Ising network of six spins with a mode that reaches one spin

With Pauli matrices X, Y, Z, and no cut-off on the quanta, whose energy is the unit,
H = h + a†a + gV(a + a†), g = 0.8,
h = 0.25(X₁ + X₂ + X₃ + X₄ + X₅ + X₆) + 0.5(Z₁Z₂ + Z₁Z₃ + Z₁Z₄ + Z₂Z₃ + Z₂Z₄ + Z₂Z₅ + Z₂Z₆ + Z₃Z₄ + Z₃Z₅ + Z₃Z₆ + Z₄Z₅ + Z₄Z₆),
V = Z₃.
Enclose the lowest energy E.

Bounds are rounded outwards (lower ones down, upper ones up). Gaps come from the printed numbers.

h has the lowest level −3.2462. With |A|² = A†A, dropping |a + gV|² leaves h − 0.64V² ≥ −3.887, where
V² = 1.
The bound ignores the commutators
C = [h, V] = −0.5iY₃,
D = [V, C] = −X₃,
C†C = 0.25.

Eigenstates have ⟨[H, Va]⟩ = ⟨(C − V)a − gV²⟩ = 0. Adding cg times this and its adjoint turns the square into |a + g(1 − c)V − gcC|², and leaves h − g²[(1 + c²)V² − c(1 − c)D + c²C†C]. Its lowest level, a lower bound on E for any c, is at least −3.879 at c = 0.03, −3.876 at 0.05, −3.871 at 0.1, −3.873 at 0.15 and −3.881 at 0.2 (near the best of eleven values tried, 20 ms in all). For c = 0.1 the operator is
h − 0.6464V² + 0.0576D − 0.0064C†C = −0.648 + 0.25(X₁ + X₂ + X₄ + X₅ + X₆) + 0.1924X₃ + 0.5(Z₁Z₂ + Z₁Z₃ + Z₁Z₄ + Z₂Z₃ + Z₂Z₄ + Z₂Z₅ + Z₂Z₆ + Z₃Z₄ + Z₃Z₅ + Z₃Z₆ + Z₄Z₅ + Z₄Z₆).

The adiabatic bound works with the coordinate q = (a + a†)/2 instead. The zero-point energy of an oscillator of frequency κ gives a†a ≥ (1 − κ²)q² − (1 − κ)/2, and what is left can be minimized at each q. The lowest level of h + 1.6qV is concave in q, so it lies above its chords, and its slope is at most 1.6 in size. At q = 0, ±0.2, …, ±1 it is at least −3.247, −3.543, −3.853, −4.167, −4.483, −4.801. With κ = 0.3 the worst piece is −3.211 − 1.59q + 0.91q² − 0.35, at q ≈ 0.874, so E ≥ −4.256. A finer and wider grid gives −4.256 at κ = 0.3, and a coherent state at q = 0.8 gives E ≤ −3.842.

Ritz gives −3.662 with 1 quantum, −3.797 with 2, −3.8467 with 4 and −3.8486143 with 8. From below, E ≥ x if every 64×64 pivot Fₙ = h + n − x − (n + 1)g²VFₙ₊₁⁻¹V is positive, where a completed square shows Fₙ ≥ n/2 for large n. With that and Ritz at 16 quanta, E is in [−3.8486146, −3.8486145] (90 ms). Relative to the shift from h's level (≈ 0.602) the gaps are 6.4% (square), 3.7% (commutator) and 68% (adiabatic).

uncertified means | h | D
lowest level at c = 0 | −3.25 | 0.45
at c = 0.1 | −3.24 | 0.36
Ritz state, with ⟨a†a⟩ ≈ 0.62 | −3.22 | 0.18

As g varies, with the lower bounds on the left:
g | square | commutator (c) | adiabatic (κ) | E | coherent state
0.2 | −3.287 | −3.286 (0.15) | −3.439 (0.82) | [−3.283, −3.282] | −3.276
0.4 | −3.407 | −3.402 (0.15) | −3.667 (0.6) | [−3.392, −3.391] | −3.382
0.6 | −3.607 | −3.597 (0.1) | −3.934 (0.45) | [−3.580, −3.579] | −3.570
0.8 | −3.887 | −3.871 (0.1) | −4.256 (0.3) | [−3.849, −3.848] | −3.842
1.2 | −4.687 | −4.660 (0.1) | −5.093 (0.15) | [−4.637, −4.636] | −4.634
1.6 | −5.807 | −5.772 (0.05) | −6.228 (0.1) | [−5.752, −5.751] | −5.750